Nine spin-½ electrons on Haldane's sphere at 2l = 8 with Coulomb repulsion in graphene's n = 1 level, total spin 5/2

N = 9 spin-½ electrons share the 9 orbitals of one Landau level on a sphere, a finite shell with l = 4. That is the value 2l = N − 1 of the ferromagnetic ν = 1 state. With n_m the number of pairs of angular momentum 2l − m (spin triplets for odd m, singlets otherwise), and Haldane's pseudopotentials V_m as coefficients,
H = 0.8534 n₀ + 0.6303 n₁ + 0.5028 n₂ + 0.4033 n₃ + 0.3587 n₄ + 0.3326 n₅ + 0.3165 n₆ + 0.307 n₇ + 0.3026 n₈.
These are the rounded values for 1/r (in units of e²/εℓ) in graphene's n = 1 level (equal parts of n = 0 and n = 1), with r the chord in magnetic lengths ℓ and radius √(7/2). There is no neutralizing background. Bound the lowest energy E with total spin S = 5/2.

After allowing for any numerical error, bounds are rounded outwards (lower ones down, upper ones up), and the certificate's constant down. Gaps come from the printed numbers.

The 9 numbers n_m ≥ 0 sum to 36, of which S(S + 1)/2 + 3N(N − 2)/8 = 28 are triplets. Spread evenly over the pair states they give 17.981, the mean energy of all 1,215 states with S = S_z = 5/2. The best S = 5/2 vector in 104 occupation states (80 ms) gives E ≤ 17.240. Gaps to the upper bound are given as shares of the 0.741 gained below that mean.

Minimizing ⟨H⟩ over mean n_m, under conditions that every state obeys, bounds E from below. The rank-k density multipole has the square G_k = 9 + 2 Σ R_k(m) n_m ≥ 0, where the 6j symbol in R_k(m) = 9(−1)^m{4 4 8−m; 4 4 k} makes it a polynomial in x = (8 − m)(9 − m)/40 − 1: R₁ = x, R₂ = (120 x² + 3 x − 40)/77. The spin density gives G′_k = 27 + 2 (Σ_triplet − 3 Σ_singlet) R_k n_m ≥ 0.
With G₁ alone, the minimum 16.048 has n₁ = 42/13, n₂ = 8 and n₃ = 322/13, where R₁ ≈ 0.400, 0.050, −0.250 and G₁ = 0.
With G₁ and G₂ alone, the minimum 17.077 has n₁ ≈ 13.22, n₂ = 20/11, n₃ ≈ 14.78 and n₈ = 68/11, where R₂ ≈ −0.255, −0.514, −0.432, 1.000 and G₁ = G₂ = 0.
With G₁, …, G₃ alone, the minimum 17.095 has n₀ ≈ 1.34, n₁ = 440/39, n₃ = 652/39, n₄ = 119/78 and n₈ = 185/36, where R₃ ≈ 0.255, −0.509, 0.318, 0.474, −1.000 and G₁ = G₂ = G₃ = 0.
With G₁, …, G₅ alone, the minimum 17.119 has n₀ ≈ 0.538, n₁ ≈ 13.41, n₃ ≈ 14.31, n₆ ≈ 6.76, n₇ = 19/67 and n₈ ≈ 0.699, where R₅ ≈ 0.028, −0.182, −0.295, 0.432, −0.250, −1.000 and G₁ = G₂ = G₃ = G₅ = 0.
Each row gives the bound, and the multipole that its minimum violates most (relative to its constant term), both from unrounded n_m.
conditions | E ≥ | gap | worst multipole | time
G_k, k ≤ 1 | 16.048 | 161% | G₂ = −22 | 1 ms
G_k, k ≤ 2 | 17.077 | 22% | G₅ = −15 | 1 ms
G_k, k ≤ 3 | 17.095 | 20% | G₅ = −16 | 2 ms
G_k, k ≤ 4 | 17.095 | 20% | G₅ = −16 | 2 ms
G_k, k ≤ 5 | 17.119 | 16% | G₆ = −10 | 2 ms
G_k, k ≤ 6 | 17.146 | 13% | G′₂ = −4.9 | 2 ms
all G_k, G′_k | 17.148 | 12% | all ≥ 0 | 5 ms
Onsager's choice, subtracting the potential's own multipole expansion, gives 17.139 (gap 14%).

A rounded certificate for the full linear program subtracts
0.1638 G₁ + 0.0535 G₂ + 0.004 G₃ + 0.001 G₄ + 0.0047 G₅ + 0.0026 G₆ + 0.0004 G′₂ − 0.002 (triplets − 28)
from H, leaving the constant −2.13320 and pair energies ≥ 0.53554. So E ≥ 36·0.53554 − 2.13320 ≥ 17.146. The best trial state's excess of 0.094 over that sits, by unrounded values, in G₂ (49%), G₅ (17%), G₆ (11%), G₃ (9%), G′₂ (8%) and G₄ (3%), with the other 3% in smaller terms. The unrounded certificate, which isn't printed, proves the stronger 17.148.

For cubic O, O†O + OO† has no three-body part, so it constrains the n_m too. Its positivity for O = a†a†a† (T1: 18 blocks up to 3×3, 40 ms) gives 17.179 (gap 8.2%). Adding O = a†a†a (T2: 24 blocks up to 9×9, 0.1 s) gives 17.202 (gap 5.1%). In all, 17.202 ≤ E ≤ 17.240, with the lower bound from the run with T2, whose own certificate isn't printed.

The mean n_m at each optimum, and the structure factor from all the unrounded n_m (uncertified):
m | x | spread evenly | linear program | + T1, T2 | best trial
0 | 0.80 | 3.02 | 0.01 | 0.74 | 1.04
1 | 0.40 | 11.67 | 14.91 | 13.04 | 12.30
2 | 0.05 | 2.31 | 0.46 | 2.06 | 2.85
3 | −0.25 | 8.56 | 9.56 | 8.82 | 8.57
4 | −0.50 | 1.60 | 2.97 | 2.95 | 2.30
5 | −0.70 | 5.44 | 2.89 | 4.32 | 5.04
6 | −0.85 | 0.89 | 3.85 | 1.86 | 1.49
7 | −0.95 | 2.33 | 0.64 | 1.83 | 2.09
8 | −1.00 | 0.18 | 0.72 | 0.39 | 0.31
G_k/9 for k = 1, …, 8, linear program: 0, 0, 0, 0, 0, 0, 0.64, 1.32.
+ T1, T2: 0.00, 0.04, 0.21, 0.24, 0.20, 0.36, 0.59, 0.74.
Best trial: 0.00, 0.10, 0.23, 0.33, 0.38, 0.42, 0.49, 0.58.

The same conditions, spin by spin:
S | E ≥ | E ≤
1/2 | 17.234 | 17.325
3/2 | 17.222 | 17.294
5/2 | 17.202 | 17.240
7/2 | 17.175 | 17.198
9/2 | 17.139 | 17.141
So the ground state has S = 9/2.